The order of the levels of a charge with two screening lengths

In the continuum in three dimensions, H = −½∇² + V(r) in atomic units, with V(r) = −(30e^(−r) + 2e^(−4r))/r. A level's label starts with its number of radial nodes plus ℓ + 1. In what order do the lowest levels come, and how short a proof does each step have?

Bounds are rounded outwards (lower ones down, upper ones up), and each staircase's heights away from the curve that it bounds, sometimes with an extra margin. Gaps between levels come from the printed numbers.

At a fixed energy ε, w = √r times the radial function obeys w″ = Qw in the variable ln r, with Q = (ℓ + ½)² + 2r²(V − ε). By Sturm's theorem its zeros count the sector's levels below ε, and raising Q can only remove zeros. So a staircase above Q can prove that one level is below ε, and a staircase below Q that the next is above. The table lists consecutive levels from a validated integration, with the running number of states, not counting spin. It then gives the gap to the next level, between the middles of their intervals and relative to the lower one's binding energy, a separating ε, and the fewest steps found for the two staircases, with at most 60 each and round radii.

level | E between | states | gap | ε | steps
1s | −475.4 and −475.3 | 1 | 80% | −209 | 5 + 4
2s | −94.952 and −94.951 | 2 | 0.77% | – | none found
2p | −94.225 and −94.224 | 5 | 70% | −61 | 6 + 6
3s | −28.485 and −28.484 | 6 | 1.9% | – | none found
3p | −27.950 and −27.949 | 9 | 3.8% | – | none found
3d | −26.88 and −26.87 | 14 | 68% | −18 | 6 + 9
4s | −8.498 and −8.497 | 15 | 4.3% | – | none found
4p | −8.133 and −8.132 | 18 | 9.1% | – | none found
4d | −7.396 and −7.395 | 23 | – | – | –

On a step of height ±k², let a be k times its length in ln r. Then y = w′/w becomes k(y + k tanh a)/(k + y tanh a) for +k², and k(y − k tan a)/(k + y tan a) for −k². A finite first step starts w at y = k, and the last step adds a zero if it's entered with y < −k. A wall is an infinitely high step, which starts w at zero or ends the count. Each row gives the radius where a step ends, its height (proved in interval arithmetic), a, the new y and the zeros so far. The proof itself uses unrounded a and y.

For 1s < −209, Q = 0.25 + 418r² − 60r e^(−r) − 4r e^(−4r), and a staircase above Q must give at least one zero:
r | height | a | y | zeros
0.0115 | 0.26 | – | 0.5099 | 0
0.026 | −0.42 | 0.5287 | 0.08999 | 0
0.105 | −1.08 | 1.451 | −4.960 | 0
0.205 | 7.44 | 1.825 | 3.264 | 1
∞ | wall | – | – | 1

For 2s > −209, Q = 0.25 + 418r² − 60r e^(−r) − 4r e^(−4r), and a staircase below Q must give at most one zero:
r | height | a | y | zeros
0.0032 | 0.05 | – | 0.2236 | 0
0.013 | −0.5 | 0.9912 | −0.5776 | 0
0.16 | −1.84 | 3.405 | −1.066 | 1
∞ | 2.43 | – | k ≈ 1.559 | 1

For 2p < −61, Q = 2.25 + 122r² − 60r e^(−r) − 4r e^(−4r), and a staircase above Q must give at least one zero:
r | height | a | y | zeros
0.052 | 2.26 | – | 1.503 | 0
0.098 | −0.55 | 0.4700 | 0.5551 | 0
0.25 | −2.17 | 1.380 | −2.394 | 0
0.33 | 0.95 | 0.2706 | −6.085 | 0
0.55 | 19.88 | 2.278 | 5.111 | 1
∞ | wall | – | – | 1

For 3s > −61, Q = 0.25 + 122r² − 60r e^(−r) − 4r e^(−4r), and a staircase below Q must give at most two zeros:
r | height | a | y | zeros
0.0028 | 0.07 | – | 0.2646 | 0
0.0093 | −0.33 | 0.6896 | −0.1516 | 0
0.0215 | −1.04 | 0.8546 | −1.596 | 0
0.082 | −3.7 | 2.575 | −0.2436 | 1
0.38 | −5.18 | 3.490 | −1.114 | 2
∞ | 1.94 | – | k ≈ 1.393 | 2

For 3d < −18, Q = 6.25 + 36r² − 60r e^(−r) − 4r e^(−4r), and a staircase above Q must give at least one zero:
r | height | a | y | zeros
0.145 | 6.26 | – | 2.502 | 0
0.24 | −0.84 | 0.4618 | 0.8673 | 0
0.49 | −3.37 | 1.310 | −2.171 | 0
0.64 | 0.55 | 0.1981 | −4.739 | 0
0.96 | 17.3 | 1.686 | 13.42 | 1
∞ | wall | – | – | 1

For 4s > −18, Q = 0.25 + 36r² − 60r e^(−r) − 4r e^(−4r), and a staircase below Q must give at most three zeros:
r | height | a | y | zeros
0.0023 | 0.1 | – | 0.3162 | 0
0.0069 | −0.2 | 0.4913 | 0.05582 | 0
0.0135 | −0.6 | 0.5199 | −0.3722 | 0
0.027 | −1.4 | 0.8201 | −2.475 | 0
0.084 | −4.4 | 2.381 | −0.2253 | 1
0.12 | −6 | 0.8737 | −3.539 | 1
0.65 | −10.5 | 5.475 | −0.06743 | 3
0.86 | −5.1 | 0.6322 | −1.760 | 3
∞ | 4.9 | – | k ≈ 2.214 | 3